Two protons and seven neutrons in the 0g9/2 shell with J = 0 and J = 2 pairing: bounds on the lowest I = 1/2, T = 5/2 level

Two protons and seven neutrons occupy one j = 9/2 orbit, a finite basis of 20 states, as in the simplest model of ⁸⁹Mo on a ⁸⁰Zr core. In MeV,
H = −n₀ − n₂,
where n_J counts the pairs of angular momentum J = 0, …, 9 (isospin 1 for even J, 0 for odd). Bound E, the lowest of the eight levels with total spin I = 1/2 and isospin T = 5/2.

Bounds are rounded outwards (lower ones down, upper ones up), and the certificate's collected terms down. Gaps and percentages come from the printed numbers.

⟨H⟩ depends only on the mean n_J ≥ 0, so minimizing it under any conditions that every state obeys bounds E from below. There are 9·8/2 = 36 pairs, so E ≥ 36·(−1) = −36. Written as a sum over pairs, T² fixes Y = n₀ + n₂ + n₄ + n₆ + n₈ at T(T + 1)/2 + 3·9·7/8 = 28. Likewise I² fixes X = 2 n₁ + 6 n₂ + 12 n₃ + 20 n₄ + 30 n₅ + 42 n₆ + 56 n₇ + 72 n₈ + 90 n₉ at I(I + 1) + 9·7·j(j + 1) = 3/4 + 6237/4 = 1560. These sum rules give −17.82, at n₂ = 196/11, n₈ = 112/11 and n₉ = 8.

The square of the rank-k multipole operator (k = 2, …, 9) can't be negative. Recoupled into pairs, it is G_k = 9 + 2 Σ R_k(J) n_J ≥ 0, with R_k(J) = −10(−1)^J{9/2 9/2 J; 9/2 9/2 k} (a 6j symbol). The isovector one (k ≥ 1) is G′_k = 27 + 2 (Σ_(J even) − 3 Σ_(J odd)) R_k(J) n_J ≥ 0. The SO(5) quasi-spin Casimir gives n₀ = [(9 − v)(17 − v)/4 + t(t + 1) − 35/4]/10 at seniority v and reduced isospin t. State counting allows (v, t) = (3, 1/2), (5, 5/2), (5, 3/2) and (5, 1/2), with n₀ = 13/10, 6/5, 7/10 and 2/5, so 2/5 ≤ n₀ ≤ 13/10.

Of these 19 inequalities the minimum violates six. Each step imposes the violated one that raises the bound most. Only the closest runners-up are named, and bounds come from the unrounded minima.
1. G₉ = 9 − (92378 n₀ − 75582 n₁ + 50388 n₂ − 27132 n₃ + 11628 n₄ − 3876 n₅ + 969 n₆ − 171 n₇ + 19 n₈ − n₉)/46189 is −10.4 there. Imposing G₉ ≥ 0 gives E ≥ −13.32, at n₁ ≈ 3.38, n₂ ≈ 13.31, n₈ ≈ 14.69 and n₉ ≈ 4.62. In its place, G₃ (which was −8.7) would give −14.60, G′₁ (which was −34) would give −14.60 and G′₃ (which was −9.5) would give −16.29.
2. G₃ = 9 − (6006 n₀ + 4550 n₁ + 2093 n₂ − 555 n₃ − 2429 n₄ − 2709 n₅ − 1120 n₆ + 1568 n₇ + 2940 n₈ − 1764 n₉)/3003 is −17.1 there. Imposing G₃ ≥ 0 gives E ≥ −10.66, at n₁ ≈ 1.744, n₂ ≈ 10.660, n₆ ≈ 10.632, n₈ ≈ 6.708 and n₉ ≈ 6.256. In its place, G′₉ (which was −4.1) would give −12.37, G₆ (which was −5.4) would give −12.62 and n₀ ≥ 2/5 would give −13.14.
3. G₆ = 9 + (858 n₀ + 130 n₁ − 416 n₂ − 160 n₃ + 328 n₄ + 104 n₅ − 365 n₆ + 247 n₇ − 75 n₈ + 9 n₉)/429 is −10.9 there. Imposing G₆ ≥ 0 gives E ≥ −9.52, at n₁ ≈ 1.744, n₂ ≈ 9.517, n₄ ≈ 5.536, n₆ ≈ 3.550, n₈ ≈ 9.397 and n₉ ≈ 6.256. In its place, G′₁ (which was −9.5) would give −10.19.
4. G′₁ = 27 − (198 n₀ − 570 n₁ + 174 n₂ − 450 n₃ + 118 n₄ − 234 n₅ + 30 n₆ + 78 n₇ − 90 n₈ + 486 n₉)/99 is −9.5 there. Imposing G′₁ ≥ 0 gives E ≥ −9.17, at n₁ ≈ 1.33, n₂ ≈ 9.17, n₄ ≈ 4.91, n₅ ≈ 1.59, n₆ ≈ 3.44, n₈ ≈ 10.48 and n₉ ≈ 5.08. In its place, G₈ (which was −1.5) would give −9.30.
5. Imposing n₀ ≥ 2/5 gives E ≥ −9.00, at n₀ = 2/5, n₁ ≈ 1.38, n₂ ≈ 8.60, n₄ ≈ 4.38, n₅ ≈ 1.52, n₆ ≈ 4.65, n₈ ≈ 9.97 and n₉ ≈ 5.10.
Now all 19 hold. For a certificate, subtract the conditions with rounded multipliers, collect terms, and give all 36 pairs the lowest coefficient:
H ≥ H − 0.409 G₉ − 0.2396 G₃ − 0.1048 G₆ − 0.03676 G′₁ − 0.4216 (n₀ − 2/5) − 0.3023 (Y − 28) − 0.006671 (X − 1560)
≥ 11.2666 − 0.5628 n₀ − 0.5630 n₁ − 0.5630 n₂ − 0.4926 n₃ − 0.5629 n₄ − 0.5629 n₅ − 0.5630 n₆ − 0.2814 n₇ − 0.5630 n₈ − 0.5629 n₉
≥ 11.2666 − 36·0.5630 ≥ −9.01. The unrounded certificate, which isn't printed, proves the stronger −9.00.
Leaving out one group at a time, the linear program falls to −14.49 without the odd-rank G_k, to −9.91 without the even-rank G_k, to −9.30 without the G′_k and to −9.17 without seniority.

Trial states in this sector bound E from above. One of greatest G₂, with n_J ≈ 0.79, 0.70, 4.11, 1.09, 6.47, 1.67, 7.33, 1.30, 9.30, 3.23, gives E ≤ −4.89. The best I = 1/2, T = 5/2 vector in 356 determinants (0.1 s), with n_J ≈ 0.67, 0.53, 4.65, 1.11, 5.53, 1.28, 8.09, 2.36, 9.05, 2.72, gives E ≤ −5.32. The best vector's excess of 3.69 MeV over −9.01 comes from the certificate's terms (multiplier times value in the unrounded state), led by 0.409·2.64 for G₉ (29%), 0.2396·3.97 for G₃ (26%), 0.2816·2.36 for n₇ (18%), 0.03676·12.6 for G′₁ (13%) and 0.1048·3.08 for G₆ (9%).

For O of the form a†a†a† (T1) or a†a†a (T2), the three-body terms of O†O + OO† ≥ 0 cancel, which leaves 49 matrix conditions on the n_J, of size ≤ 10. Step 5 violates 22, above all T2 at rank 11/2 and isospin 1/2. That one implies −16 n₀ + 66 n₁ − 35 n₂ + 146 n₃ − 4 n₄ + 52 n₅ + 23 n₇ + 18 n₈ − 49 n₉ ≥ 0, where step 5 has −225, and this cut alone gives −8.71. With all 49, a minimum (uncertified) has n_J ≈ 0.71, 0.88, 6.28, 1.06, 5.13, 1.30, 5.88, 0.86, 10.00, 3.90.
conditions | E ≥ | gap | time
sum rules | −17.82 | 786% | <1 ms
linear program | −9.00 | 231% | 2 ms
+ T1 | −8.61 | 207% | 20 ms
+ T2 | −6.99 | 105% | 80 ms
Gaps to the upper bound are shares of the 1.59 MeV of binding below −3.73, the mean energy of all T = 5/2 states. So −6.99 ≤ E ≤ −5.32 MeV, with the lower bound from the T2 row, whose own certificate isn't printed.

For 9 nucleons and I = 1/2, each isospin has its own value of Y, and so its own two lower bounds and upper bound:
T | levels | linear program | + T1, T2 | E ≤
1/2 | 30 | −10.32 | −7.70 | −6.34
3/2 | 23 | −9.84 | −7.44 | −6.63
5/2 | 8 | −9.00 | −6.99 | −5.32
7/2 | 1 | −7.77 | −6.36 | −4.31
The best trial state has T = 3/2, but these figures don't exclude T = 1/2 or 5/2 as the lowest.